Hydrogen in a lens-shaped cavity and an electric field

Hard paraboloids keep an electron to r + z < 2 and r − z < 4, with H = −½∇² − 1/r − z, in atomic units. Enclose E, the lowest level with L_z = 1, in the 3D continuum.

Bounds are rounded outwards (lower ones down, upper ones up), as are the least and greatest ratios before they are added. Gaps come from the printed numbers.

The cavity runs from z = −2 to 1, so the free atom gives E ≥ −0.125 − 1.

With ξ = r + z, η = r − z and ψ = (x + iy) f(ξ)g(η), r(H − ε)ψ/ψ = α(ξ) + β(η) − 1, where
  αf = −ξf″ − 2f′ + (−0.25ξ² − ½εξ)f,
  βg = −ηg″ − 2g′ + (0.25η² − ½εη)g.
For positive f and g that vanish at the wall, min α + min β ≥ 1 proves E ≥ ε, and max α + max β ≤ 1 proves E ≤ ε, since (H − ε)ψ/ψ then has one sign (Barta). Put ξ = 2t in f and η = 4t in g, with derivatives in t from now on. When a quotient's numerator and denominator are expanded in t^j(1 − t)^(n − j), it is a weighted mean of the ratios of their coefficients.

At ε = 1.9:
  αf = −½t f″ − f′ − (1.9t + t²)f, and a finite α needs f″(1) = −2f′(1),
  f = (1 − t)(3 − t²) = 3 − 3t − t² + t³,
  α = (3 + 0.3t − 3t² + 1.9t³ + t⁴)/(3 − t²),
  with ratios 3/3 ≈ 1.000, 12.3/12 ≈ 1.025, 15.9/17 ≈ 0.935, 8.8/10 ≈ 0.880, 3.2/2 ≈ 1.600.
  βg = −0.25t g″ − 0.5g′ − (3.8t − 4t²)g, and a finite β needs g″(1) = −2g′(1),
  g = (1 − t)(7 + 5t − 16t² + 7t³ + 3t⁴ − 2t⁵) = 7 − 2t − 21t² + 23t³ − 4t⁴ − 5t⁵ + 2t⁶,
  β = (1 + 5.9t − 27.5t² + 64.3t³ − 69.6t⁴ + 16.6t⁵ + 19.6t⁶ − 8t⁷)/(7 + 5t − 16t² + 7t³ + 3t⁴ − 2t⁵),
  with ratios 1/7 ≈ 0.143, 12.9/54 ≈ 0.239, 28.9/161 ≈ 0.180, 50.3/247 ≈ 0.204, 65.6/216 ≈ 0.304, 28.1/111 ≈ 0.253, 6.1/32 ≈ 0.191, 2.3/4 ≈ 0.575.
Since 0.88 + 0.14 > 1, E ≥ 1.9.

At ε = 2.3:
  αf = −½t f″ − f′ − (2.3t + t²)f,
  f = (1 − t)(7 + t − 2t² − 2t³ + t⁴) = 7 − 6t − 3t² + 3t⁴ − t⁵,
  α = (6 − 1.1t + 5.7t² − 11.4t³ + 6.6t⁴ − 0.3t⁵ − t⁶)/(7 + t − 2t² − 2t³ + t⁴),
  with ratios 6/7 ≈ 0.8571, 34.9/43 ≈ 0.8116, 90.2/108 ≈ 0.8352, 120.4/140 ≈ 0.8600, 85.6/98 ≈ 0.8735, 32/35 ≈ 0.9143, 4.5/5 ≈ 0.9000.
  βg = −0.25t g″ − 0.5g′ − (4.6t − 4t²)g,
  g = (1 − t)(3 + 3t − 7t² + 3t³) = 3 − 10t² + 10t³ − 3t⁴,
  β = (1.2t − 16.8t² + 44.2t³ − 41.8t⁴ + 12t⁵)/(3 + 3t − 7t² + 3t³),
  with ratios 0/3 ≈ 0.0000, 1.2/18 ≈ 0.0667, −12/35 ≈ −0.3429, 1/30 ≈ 0.0333, 1/12 ≈ 0.0833, −1.2/2 ≈ −0.6000.
Since 0.915 + 0.084 < 1, E ≤ 2.3.

Polynomials fitted to flatten α and β do better, and are checked exactly. Numerical solutions guide the fits and each ε. The ranges are taken at ε ≈ E, and gaps are relative to the rise 2.22 above the free level. Degree 2 gave no enclosure.
degree | range of α | range of β | lower | upper | relative gap | seconds
3 | 0.33 | 1.1 | 1.7 | 3.6 | 0.86 | 0.1
4 | 0.12 | 0.24 | 1.91 | 2.27 | 0.16 | 0.1
6 | 0.0016 | 0.021 | 2.089 | 2.110 | 0.0095 | 0.1
8 | 9.2e-6 | 6.4e-4 | 2.09894 | 2.09954 | 2.7e-4 | 0.1
11 | 7.2e-9 | 2.4e-6 | 2.0992366 | 2.0992389 | 1.0e-6 | 0.2
15 | 6.5e-14 | 3.1e-10 | 2.09923779119 | 2.09923779148 | 1.3e-10 | 0.3
α and β approach the separation constants 0.9262 and 0.0738 (uncertified).

Varying the coefficient of z:
coefficient of z | lower | upper
1 | 0.91586 | 0.91587
0 | 1.57830 | 1.57831
−1 | 2.09923 | 2.09924
−2 | 2.47423 | 2.47424
E is concave in that coefficient, so at −1 the chords give −0.53 ≤ ⟨z⟩ ≤ −0.37.